Diffusion coefficient of a lattice gas whose particles have two internal states

Each site of an infinite chain is empty (0) or holds one particle, in state X or Y. Strings of adjacent sites change at these rates:
X0 ⇌ 0X: 4 both ways
Y0 ⇌ 0Y: 1 both ways
XY ⇌ YX: 1 both ways
X ⇌ Y: 2 both ways
XX ⇌ YY: 1 both ways
In equilibrium the sites are independent, and 0, X, Y have probabilities 1/3, 1/3, 1/3. Particles are conserved, so there is no gap: if nothing else is conserved, hydrodynamics predicts that a wave of small wave number k relaxes at the rate Dk². Bound the Green–Kubo coefficient D.

Bounds are rounded outwards (lower ones down, upper ones up). Percentages come from the printed bounds, and the one after “at least” is rounded down.

The density is 2/3, and the particle number's variance per site is χ = 2/9. By the Varadhan–Spohn formula, Dχ is the infimum of ΣPc(d + δG)². The sum is over the forward moves, of probability P, rate c and particle displacement d, and δG is the change in any weighted count G of local patterns. G = 0 gives Dχ ≤ (1/9)(4) + (1/9) = 5/9, so D ≤ 5/2.

Upper bounds. Let N count a pattern, with * for any site. Scaling one count optimally removes b²/A, where b = ΣPc·d·δG and A = ΣPc·δG². For G = N(XY) − N(YX), the flux Pc splits by (d, δG), apart from (0, 0), as (0, −2): 1/81, (0, −1): 2/9, (0, 1): 14/81, (1, −2): 1/81, (1, −1): 4/81, (1, 0): 20/81, (1, 1): 16/81, (1, 2): 4/81. The distinct gains from a pattern of up to 3 sites that contains no 0, alone or less its mirror image:
G | b | A | D ≤
N(XY) | 1/9 | 16/27 | 2.407
N(XXY) | 1/27 | 73/243 | 2.480
N(XY) − N(YX) | 2/9 | 76/81 | 2.264
N(XXY) − N(YXX) | 2/27 | 292/729 | 2.439
Together, N(XY) − N(YX) and N(X*Y) − N(Y*X) have A = [[76,−20], [−20,80]]/81 and b = (2/9, 0). The weights −A⁻¹b = (−18/71, −9/142) remove b·A⁻¹b, and give D ≤ 2.247.

Lower bounds. Take other reversible rates a, of either sign, on the same moves, such that forward minus backward rates in a window equal h(window less its last site) − h(window less its first). Then ΣPa·δG = 0 for every G, and Cauchy–Schwarz gives Dχ ≥ (ΣPad)²/Σ(Pa²/c).
With each rule padded to 2 sites (an odd extra site goes on the right), take a = 9 for X0→0X, 6 for Y0→0Y, 2 for XY→YX, 1 for XX→YX, 1 for XY→YY, −1 for XX→YY, and otherwise 0. Then h = 9[X] + 6[Y], where brackets test a pattern. So Dχ ≥ (5/3)²/(83/12), and D ≥ 150/83.
With each rule padded to 3 sites (an odd extra site goes on the right), take a = 30 for X00→0X0, 30 for X0X→0XX, 30 for X0Y→0XY, 12 for Y00→0Y0, 12 for Y0X→0YX, 12 for Y0Y→0YY, 4 for XY0→YX0, 1 for XYX→YXX, 1 for XYY→YXY, 8 for 0XX→0YX, 8 for 0XY→0YY, −6 for XX0→XY0, −1 for XXX→XYX, −1 for XXY→XYY, −6 for YX0→YY0, −1 for YXX→YYX, −1 for YXY→YYY, −2 for XX0→YY0, 1 for XXX→YYX, 1 for XXY→YYY, and otherwise 0. Then h = 30[X*] − 8[XX] − 8[XY] + 12[Y*] + 8[YX] + 8[YY]. So Dχ ≥ (14/3)²/(137/3), and D ≥ 294/137.

Optimizing over all patterns, or all such rates, within a window:
sites | independent choices of a | D ≥ | D ≤ | seconds
2 | 3 | 1.8076 | 2.264 | <0.01
3 | 7 | 2.147 | 2.2428 | 0.01
4 | 24 | 2.208 | 2.2409 | 0.2
5 | 68 | 2.2330 | 2.2407 | 0.9
6 | 209 | 2.2379 | – | 1

So 2.2379 ≤ D ≤ 2.2407, a width of 0.12% of the upper bound. The uncorrelated estimate G = 0 is too high by at least 11%. With the same rates at other densities (a on 5 sites, G on 4):
density | bound from G = 0 | D ≥ | D ≤
2/11 | 2.500 | 2.409 | 2.416
2/5 | 2.500 | 2.320 | 2.329
6/7 | 2.500 | 2.181 | 2.188
18/19 | 2.500 | 2.158 | 2.164